Weighted clusters for the spin-1/2 J–Q model on the line graph of the ruby lattice, J = (1, 1, 1, 1), Q = 5

Spins 1/2 sit on the infinite line graph of the ruby lattice (a site on each of its bonds, with two sites joined if those bonds meet). Its 2D cell has twelve sites (A1 to A6, B1 to B6), and B5(−1,0) is B5 shifted by (−1,0) cells. Each cell's 36 bonds form four symmetry classes:
class 1, J₁ = 1: A1–B1, A1–B2, A2–B5(−1,0), A2–B6, A3–B1, A3–B2, A4–B3, A4–B4(0,1), A5–B3(0,−1), A5–B4, A6–B5, A6–B6(1,0) (making squares)
class 2, J₂ = 1: A1–B3, A1–B6, A2–B1, A2–B3(−1,0), A3–B4, A3–B5, A4–B2, A4–B6(0,1), A5–B1, A5–B5(0,−1), A6–B2, A6–B4(1,0) (making dodecagons)
class 3, J₃ = 1: A1–A2, A1–A4, A2–A5(−1,1), A3–A5, A3–A6, A4–A6(−1,1) (making hexagons)
class 4, J₄ = 1: B1–B4, B1–B6, B2–B3, B2–B5, B3–B5, B4–B6 (making triangles)
H = Σ J Sᵢ·Sⱼ − Q Σ R counts each bond once, with Q = 5 and ħ = 1. Each cell has a term R on the rings A1–B1–A3–B2, A2–B5(−1,0)–A6(−1,0)–B6 and A4–B3–A5(0,1)–B4(0,1). On a ring 1–2–3–4, R = Π₁₂Π₃₄ + Π₁₄Π₂₃, with the singlet projector Πᵢⱼ = 1/4 − Sᵢ·Sⱼ. Bound the ground-state energy per site, e.

Bounds are rounded outwards (lower ones down, upper ones up). Gaps and percentages come from the printed numbers.

Let c₁, c₂, c₃, c₄ be the means of ⟨S·S⟩ over each class and r that of ⟨R⟩ over the rings. Then e = c₁ + c₂ + 0.5 c₃ + 0.5 c₄ − 1.25 r. One bond has S·S = −3/4, 1/4 at total spin 0, 1, with levels −0.75, 0.25. R lies between 0 and 3/2. Term by term, e ≥ −3 × 0.75 − (1/4) × 7.5 = −4.1250.

Any state bounds e from above. These repeat a unit along the given cell vectors, perhaps with commuting or disjoint gates on top, so that interval arithmetic can evaluate them on the infinite lattice.
optimized unit | repeated by | e ≤
twelve unentangled spins | (1,0) (0,1) | −0.875 + 10⁻⁶
one 12-site cluster | (1,0) (0,1) | −2.3761
two 12-site clusters joined by six 4-site gates | (1,0) (1,−2) | −2.3765

For Anderson's cluster bound, spread one cell's total couplings, 12 for c₁, 12 for c₂, 6 for c₃, 6 for c₄ and −15 for r, over the matching terms in a cluster, to make an operator W. Averaged over its symmetry copies, ⟨W⟩ = 12e in the ground state, so e ≥ λ/12 for its lowest eigenvalue λ. The weights can be tuned, and other terms added with weights that cancel over equivalent places, since neither changes that average. These are five of 37 clusters tried with tuned weights, each the best trade-off of bound and simplicity in its size range, except II, picked as a weaker contrast:
I, A1 with its six neighbours and one further site: A1, B1, B2, A3, B3, B6, A2, A4
II, B1 with four of its six neighbours and three further sites: B1, A1, A3, B2, B4, B6, A4, A6
III, B1 with its six neighbours and three further sites: B1, A1, A3, B2, B4, B6, A2, A5, A2(1,−1), A5(−1,1)
IV, a class-4 triangle with its six neighbours and three further sites: B1, B4, B6, A1, A2, A3, A5, A4(0,−1), A6(−1,0), B2, B3(0,−1), B5(−1,0)
V, a class-1 square with its eight neighbours and four further sites: A1, B1, A3, B2, B3, B4, B5, B6, A2, A4, A5, A6, A2(1,0), A4(0,−1), A5(0,1), A6(−1,0)

The table has certified lower bounds on e, with the number of free weights in brackets. The gap is from a row's best bound to the best trial state's energy, relative to 2.2203, that state's depth below the infinite-temperature energy −0.15625.
cluster | sites | bonds by class | equal weights | tuned weights | added pair terms | added four-site terms | gap | seconds
I | 8 | 6+4+2+2 | −2.4584 | −2.3798 (3) | none free | none free | 0.15% | 0.2
II | 8 | 4+4+2+3 | −2.5144 | −2.4040 (3) | none free | none free | 1.2% | 0.1
III | 10 | 6+4+4+3 | −2.5795 | −2.3798 (5) | −2.3798 (7) | −2.3798 (13) | 0.15% | 0.3
IV | 12 | 12+6+3+3 | −2.3798 | −2.3798 (1) | none free | none free | 0.15% | 0.2
V | 16 | 12+12+6+6 | −2.4364 | −2.3777 (6) | −2.3777 (12) | not run | 0.054% | 19
On V, tuned weights close 98% of the gap from −2.4364 and added pair terms none.

Number the sites of I from 1 to 8. Each row's terms share its weight evenly.
for | terms | equal weight | mean in a ground state of that W | tuned weight
c₁ | 1–2, 1–3 | 4 | −0.500 | 8.38
c₁ | 2–4, 3–4 | 4 | −0.500 | 3.39
c₁ | 5–8, 6–7 | 4 | −0.750 | 0.23
c₂ | 1–5, 1–6 | 6 | 0.000 | 6.27
c₂ | 2–7, 3–8 | 6 | 0.000 | 5.73
c₃ | 1–7, 1–8 | 6 | 0.000 | 6
c₄ | 2–6, 3–5 | 6 | 0.000 | 6
r | 1–2–4–3 | −15 | 1.500 | −15
Equal weights let c₁ be −0.750 on 5–8 but −0.500 on the equivalent 2–4. Tuning gives these two terms the weights 0.12 and 1.7, and both means become −0.499 in a mixture of the tuned W's lowest states. For total Sᶻ = 0, 1, 2, 3, 4, W's lowest levels are −28.5577, −28.5562, −28.5498, −3.2411, 9.0000. With these rounded weights, interval Cholesky factorization proves W ≥ −28.5577, so e ≥ −2.3799. The table's −2.3798 comes from a separate certificate, with the weights tuned to seven decimals.

The best lower bound is the table's entry for V with tuned weights, whose certificate isn't printed. So −2.3777 ≤ e ≤ −2.3765. Diagonalizing 12 sites with periods (1,0) (0,1) gives an uncertified −2.3797, which the lower bound rules out for the infinite lattice.

Retuning cluster IV, without added terms, at other values of Q gives these bounds, beside some of its uncertified means:
Q | e ≥ | r
2 | −1.2598 | 1.49
3 | −1.6322 | 1.49
4 | −2.0057 | 1.50
6 | −2.7541 | 1.50
7 | −3.1286 | 1.50
9 | −3.8778 | 1.50
Used as a trial state at another Q, the original ground state has energy e + (−0.25 r)(Q − 5), which can't be below that row's bound. Since e ≤ −2.3765, Q = 2 gives r ≥ (−1.2598 + 2.3765)/0.75 ≥ 1.488.